A gap from dropping squares of the density: one S–O σ bond and one lone pair of the molecule C1OS1

The molecule CH₂OS (SMILES C1OS1). Its heavy atoms lie in the xy plane. Bond lengths in Å: O–S 1.68. We keep 4 electrons in 4 localized RHF/def2-SVP orbitals, and freeze the other 28. Filled in the mean field: 1 = σ(O–S), 2 = pz(S). Empty: 3 = σ*(O–S), 4 = outer dz²(S). Outer orbitals lie beyond the valence shells.
H = Σ h_pq E_pq + ½ Σ (pq|rs) (E_pq E_rs − δ_qr E_ps), where E_pq = a†_p↑ a_q↑ + a†_p↓ a_q↓. It is defined by these rounded integrals, in millihartree, with h_pq = h_qp and (pq|rs) = (qp|rs) = (rs|pq). Any others are small, and are set to zero.
h11 = −2178, h22 = −1588, h33 = −1453, h44 = −795, h13 = 20, h14 = 67, h34 = −25
(11|11) = 677, (11|22) = 361, (11|33) = 542, (11|44) = 421, (22|22) = 483, (22|33) = 395, (22|44) = 484, (33|33) = 501, (33|44) = 438, (44|44) = 516
(12|12) = 12, (13|13) = 145, (14|14) = 33, (23|23) = 24, (24|24) = 93, (34|34) = 52
(11|13) = 105, (11|14) = −21, (11|34) = 101, (22|13) = −70, (22|14) = −18, (22|34) = −11, (33|13) = 35, (33|14) = −11, (33|34) = 56, (44|13) = −62, (44|14) = −26, (44|34) = 4
(12|23) = −15, (12|24) = 10, (13|14) = 41, (13|34) = 34, (14|34) = −16, (23|24) = −23

The aim is a proved window on the lowest singlet level of one symmetry, with a gap that comes from an operator below H whose levels can be written down. The exact low levels and their states were computed first, by diagonalization. No proof relies on them, but they were used to pose the problem, and help to choose the symmetry, where to start, which bounds to try or keep and when to stop. A ket such as |u2d0⟩ is the normalized, spin-adapted configuration with those occupations n1, n2, …, where u and d are single electrons that raise and lower the running spin by ½ (Condon–Shortley phases, creators in orbital order). Numbers are shown rounded, so 0.00 need not be exactly zero, and bounds are rounded outwards. Any number whose inputs aren't all shown comes from unrounded values, and a list of the lowest or largest may stop within a tie.

Setting up
Every term of H conserves the parity of n2. E₁ ≤ E₂ ≤ … are the levels of H on the 12 singlet configurations of 4 electrons with n2 even.
Measure energies from ⟨2200|H|2200⟩ = 2h11 + 2h22 + (11|11) + (22|22) + 4(11|22) − 2(12|12) = −2·2178 − 2·1588 + 677 + 483 + 4·361 − 2·12 = −4952. The mean field of |2200⟩, F_pq = h_pq + Σ_r n_r [(pq|rr) − ½(pr|rq)], has F11 = −791, F22 = −395, F33 = 252, F44 = 889 and F34 = 137.
The lowest diagonal energies:
  |2200⟩ at 0
  ⟨2020|H|2020⟩ = 2F33 − 2F22 + (22|22) + (33|33) − 4(22|33) + 2(23|23) = 2·252 + 2·395 + 483 + 501 − 4·395 + 2·24 = 746 (pz(S)² → σ*²)
  ⟨u2d0|H|u2d0⟩ = F33 − F11 − (11|33) + 2(13|13) = 252 + 791 − 542 + 2·145 = 791 (σ → σ*)
  ⟨20ud|H|20ud⟩ = F33 + F44 − 2F22 + (22|22) − 2(22|33) − 2(22|44) + (33|44) + (23|23) + (24|24) + (34|34) = 252 + 889 + 2·395 + 483 − 2·395 − 2·484 + 438 + 24 + 93 + 52 = 1263 (pz(S)² → σ* outer dz²(S))
  |u20d⟩ at 1325, |0220⟩ at 1386

A trial state for E₁
Let ψ be the normalized lowest state in a trial space of selected configurations, with the mean μ (an upper bound), the residual r = (H − μ)ψ and the variance σ² = |r|². Select |2200⟩. Then μ = 0.0 and σ² = 35800. Adding a configuration f, with residual r and Δ = H_ff − μ, should lower μ by the second-order gain √(Δ²/4 + r²) − Δ/2 ≈ r²/Δ. Each addition cancels its share of σ², but brings new residuals.
Candidates to add:
  |20ud⟩: r = −32.5, Δ = 1263, gain 0.84, share 3%
  |2002⟩ (pz(S)² → outer dz²(S)²): r = 93, Δ = 1817, gain 4.7, share 24%
  |0220⟩ (σ² → σ*²): r = 145, Δ = 1386, gain 15, share 59%
  |02ud⟩ (σ² → σ* outer dz²(S)): r = 58, Δ = 2142, gain 1.6, share 9%
Add |2002⟩ and |0220⟩, the best two of these for μ. Then μ = −19.67 and σ² = 6120. If the first level is E and the second is at least β > μ, then ⟨(H − E)(H − β)⟩ ≥ 0 gives Temple's bound E ≥ μ − σ²/(β − μ), whose last term is the loss.

Dropping every square
For any occupations ν, put ρ_pp = n_p − ν_p and, for p < q, ρ_pq = E_pq + E_qp. With a and b running over these pairs, H = c + Σ u_a ρ_a + W, where W = ½ Σ (a|b) ρ_a ρ_b and u_pq = h_pq + Σ_r [ν_r (pq|rr) − ½(pr|rq)]. Any part of W with a positive definite matrix is a sum of squares and can be dropped, as in Onsager's argument.
Take ν from |2200⟩, so that u_pq = F_pq + ½ Σ_r (ν_r − 1)(pr|rq):
  u11 = −791 + ½(677 + 12 − 145 − 33) = −535.5
  u22 = −395 + ½(12 + 483 − 24 − 93) = −206
  u33 = 252 + ½(145 + 24 − 501 − 52) = 60
  u44 = 889 + ½(33 + 93 − 52 − 516) = 668
  u13 = 0 + ½(105 − 15 − 35 + 16) = 35.5
  u34 = 137 + ½(41 − 23 − 56 − 4) = 116
  u14 = −9.5
There W has the mean ½ Σ (pq|pq)⟨ρ_pq²⟩ = 145 + 33 + 24 + 93 = 295, so c = −295. The matrix (a|b) is positive definite, by an exact check, so W ≥ 0. That leaves the one-electron operator 1188 + Σ u_pq E_pq. Rotating the orbitals within each symmetry to diagonalize u turns its diagonal into −537.8, −206.0, 40.9 and 689.4. The lowest fillings in this sector:
  2200, one singlet: 1188 − 2·537.83 − 2·206.0 = −299.7
  2020, one singlet: −299.7 + 2·206.0 + 2·40.95 = 194.2
  1210, one singlet: −299.7 + 537.83 + 40.95 = 279.1
So E₁ ≥ −300 and E₂ ≥ 194. With β = 194, E₁ ≥ −19.67 − 6120/213.7 = −48.4.

Keeping the Coulomb terms
For a diagonal bound, keep back C = ½κ Σ (pp|qq) ρ_pp ρ_qq − ½η Σ ρ_pp² from W, and borrow ½ε ρ_pq² for each p < q, with ε large enough that the rest is positive definite given Σ ρ_pp = 0. Since ρ_pq is at most m = 2 − |n_p + n_q − 2| in size, H is at least the diagonal B = c + Σ u_pp ρ_pp + C − Σ |u_pq| m − ½ε Σ m². Scan 21 pairs of κ and η. With β for level 2 of B, these rows have the best pair and some others:
  κ = 0 and η = 0: ε = 0, β = −14
  κ = 0.5 and η = 0: ε = 69.5, β = −376
  κ = 0.8 and η = 0: ε = 382, β = −2760
  κ = 1 and η = 5: ε = 5608.5, β = −44514
  κ = 1 and η = 10: ε = 2729.5, β = −21502
  κ = 1 and η = 20: ε = 1290, β = −10026
  κ = 1 and η = 40: ε = 571.5, β = −4358
With κ = 0 and η = 0, an exact check allows ε = 0, and B is lowest in this sector for these occupations:
  2200, one singlet: −295 + 0 + 0 − 90 + 0 = −385
  2020, one singlet: −295 + 532 + 0 − 251 + 0 = −14
  1210, one singlet: −295 + 595.5 + 0 − 196.5 + 0 = 104
So E₁ ≥ −385 and E₂ ≥ −14. With β = −14, E₁ ≥ −19.67 − 6120/5.67 = −1100.
Keeping squares within bonds was also tried, and gives β = −112 (computed), so it isn't used. Treating the lowest few configurations exactly was also tried, and gives β = 621 in the best try (computed), but the simpler bounds above are kept.

Improving the trial state for E₁
Candidates to add:
  |2020⟩: r = 0.993·24 − 0.050·52 − 0.10·12 = 20, Δ = 766, gain 0.52, share 7%
  |20ud⟩: r = −0.993·32.5 − 0.050·198 = −42, Δ = 1283, gain 1.4, share 29%
  |02ud⟩: r = 0.993·58 − 0.10·45 = 53, Δ = 2162, gain 1.3, share 46%
  |0202⟩ (σ² → outer dz²(S)²): r = 0.9935·33 − 0.1025·52 − 0.0503·12 = 26.85, Δ = 2955, gain 0.24, share 12%
Add |2020⟩, |20ud⟩ and |02ud⟩, the best three of these for the window. Then μ = −23.6 and σ² = 1310. So E₁ ≥ −23.57 − 1310/218 = −29.6. Choosing by share gives μ = −22.7, σ² = 1340, E₁ ≥ −28.9. From here, aim for a window of at most 0.5 on E₁.
Candidates to add:
  |u2d0⟩: r = 7.6, Δ = 815, gain 0.071, share 4%
  |0202⟩: r = 27.5, Δ = 2959, gain 0.26, share 58%
  |0022⟩: r = −21.7, Δ = 3145, gain 0.15, share 36%
This step's goal is to bring the window on E₁ below 0.46. Steps of one configuration were tried first, but the best falls short of that. Add |0202⟩ and |0022⟩, the best two of these for the window. Then μ = −23.982 and σ² = 81.0. So E₁ ≥ −23.9819 − 81.0/218 = −24.354.

Result
So E₁ lies in [−24.354, −23.981], a window of 0.373. Diagonalization gives E₁ = −24.0692 and E₂ = 622 (computed).
Temple's loss with each β, for the states with σ² = 6120 and 81.0:
  no squares kept, β = 194: 29 and 0.37
  Coulomb terms, β = −14: 1100 and 8.1
  the exact E₂, β = 622: 9.5 and 0.13

A second case: 4 electrons in a triplet, with the same Hamiltonian

The aim is a proved window on the lowest triplet level of one symmetry, with a gap that comes from an operator below H whose levels can be written down. Again the exact levels and states were used to pose the problem, and help to choose the symmetry, where to start, which bounds to try or keep and when to stop.

Setting up
Every term of H conserves the parity of n2. E₁ ≤ E₂ ≤ … are the levels of H on the 9 triplet configurations of 4 electrons with n2 odd.
Measure energies from ⟨2uu0|H|2uu0⟩ = 2h11 + h22 + h33 + (11|11) + 2(11|22) + 2(11|33) + (22|33) − (12|12) − (13|13) − (23|23) = −2·2178 − 1588 − 1453 + 677 + 2·361 + 2·542 + 395 − 12 − 145 − 24 = −4700. The mean field of |2uu0⟩ has F11 = −676.5, F22 = −253.5, F33 = 119.5, F44 = 863.5, F13 = 80 and F34 = 164.5, with the rest at most 5 in size.
The lowest diagonal energies:
  |2uu0⟩ at 0
  ⟨2u0u|H|2u0u⟩ = F44 − F33 + ½(33|33) − (33|44) + ½(23|23) − ½(24|24) + ½(34|34) = 863.5 − 119.5 + ½·501 − 438 + ½·24 − ½·93 + ½·52 = 548 (σ* → outer dz²(S))
  ⟨uu20|H|uu20⟩ = F33 − F11 + ½(33|33) − (11|33) − ½(12|12) + ½(13|13) + ½(23|23) = 119.5 + 676.5 + ½·501 − 542 − ½·12 + ½·145 + ½·24 = 583 (σ → σ*)
  ⟨uduu|H|uduu⟩ = F44 − F11 − (11|44) + 1.5(12|12) + ½(14|14) + ½(23|23) − ½(34|34) = 863.5 + 676.5 − 421 + 1.5·12 + ½·33 + ½·24 − ½·52 = 1139.5 (σ → outer dz²(S))

A trial state for E₁
Select |2uu0⟩. Then μ = 0.0 and σ² = 35300.
Candidates to add:
  |2u0u⟩: r = 148, Δ = 548, gain 37, share 62%
  |uu20⟩: r = 90, Δ = 583, gain 14, share 23%
  |uudu⟩: r = −34.7, Δ = 1277, gain 0.94, share 3%
  |0u2u⟩: r = −41, Δ = 1893, gain 0.89, share 5%
Add |2u0u⟩ and |uu20⟩, the best two of these for μ. Then μ = −47.37 and σ² = 9290.

Dropping every square
Take ν from |2uu0⟩, so that u_pq = F_pq + ½ Σ_r (ν_r − 1)(pr|rq):
  u11 = −676.5 + ½(677 − 33) = −354.5
  u22 = −253.5 + ½(12 − 93) = −294
  u33 = 119.5 + ½(145 − 52) = 166
  u44 = 863.5 + ½(33 − 516) = 622
  u13 = 80 + ½(105 + 16) = 140.5
  u14 = −2.5, u34 = 183
There W has the mean ½ Σ (pq|pq)⟨ρ_pq²⟩ = ½·12 + ½·145 + 33 + ½·93 + ½·52 = 184, so c = −184. The matrix (a|b) is positive definite, by an exact check, so W ≥ 0. That leaves the one-electron operator 653 + Σ u_pq E_pq. Rotating the orbitals within each symmetry to diagonalize u turns its diagonal into −392.3, −294.0, 137.5 and 688.3. The lowest fillings in this sector:
  2110, one triplet: 653 − 2·392.3 − 294.0 + 137.5 = −288.1
  1120, one triplet: −288.1 + 392.3 + 137.5 = 241.7
  2101, one triplet: −288.12 − 137.53 + 688.29 = 262.6
So E₁ ≥ −289 and E₂ ≥ 241. With β = 241, E₁ ≥ −47.37 − 9290/288.4 = −79.6.

Keeping the Coulomb terms
Scan 21 pairs of κ and η. With β for level 2 of B, these rows have the best pair and some others:
  κ = 0 and η = 0: ε = 0, β = −194.5
  κ = 0.5 and η = 0: ε = 69.5, β = −606
  κ = 0.8 and η = 0: ε = 382, β = −4303
  κ = 1 and η = 5: ε = 5608.5, β = −66991
  κ = 1 and η = 10: ε = 2729.5, β = −32448
  κ = 1 and η = 20: ε = 1290, β = −15184
  κ = 1 and η = 40: ε = 571.5, β = −6582
With κ = 0 and η = 0, an exact check allows ε = 0, and B is lowest in this sector for these occupations:
  2110, one triplet: −184 + 0 + 0 − 328.5 + 0 = −512.5
  2101, one triplet: −184 + 456 + 0 − 466.5 + 0 = −194.5
  1120, one triplet: −184 + 520.5 + 0 − 509 + 0 = −172.5
So E₁ ≥ −513 and E₂ ≥ −195. With β = −195, which isn't above μ, there's no bound yet.
Keeping squares within bonds was also tried, but no square gains enough to keep. Treating the lowest few configurations exactly was also tried, and gives β = 482 in the best try (computed), but the simpler bounds above are kept.

Improving the trial state for E₁
Candidates to add:
  |uudu⟩: r = −0.964·34.7 + 0.125·77 − 0.23·2.0 = −24.3, Δ = 1325, gain 0.45, share 6%
  |uduu⟩: r = −0.964·26 + 0.23·28 − 0.13·45 = −24.5, Δ = 1187, gain 0.505, share 6%
  |0u2u⟩ (σ² → σ* outer dz²(S)): r = −0.964·41 − 0.23·145 − 0.13·17 = −75, Δ = 1940, gain 2.9, share 61%
  |0uu2⟩ (σ² → outer dz²(S)²): r = 0.964·33 + 0.233·41 + 0.13·16 = 43.4, Δ = 2702, gain 0.70, share 20%
Add |0u2u⟩ and |0uu2⟩, the best two of these for the window. Then μ = −51.0 and σ² = 1570. So E₁ ≥ −51.0 − 1570/292 = −56.4.

Result
So E₁ lies in [−56.4, −51], a window of 5.4. Diagonalization gives E₁ = −52.11 and E₂ = 499 (computed).
Temple's loss with each β, for the states with σ² = 9290 and 1570:
  no squares kept, β = 241: 32 and 5.4
  Coulomb terms, β = −195: no bound
  the exact E₂, β = 499: 17 and 2.85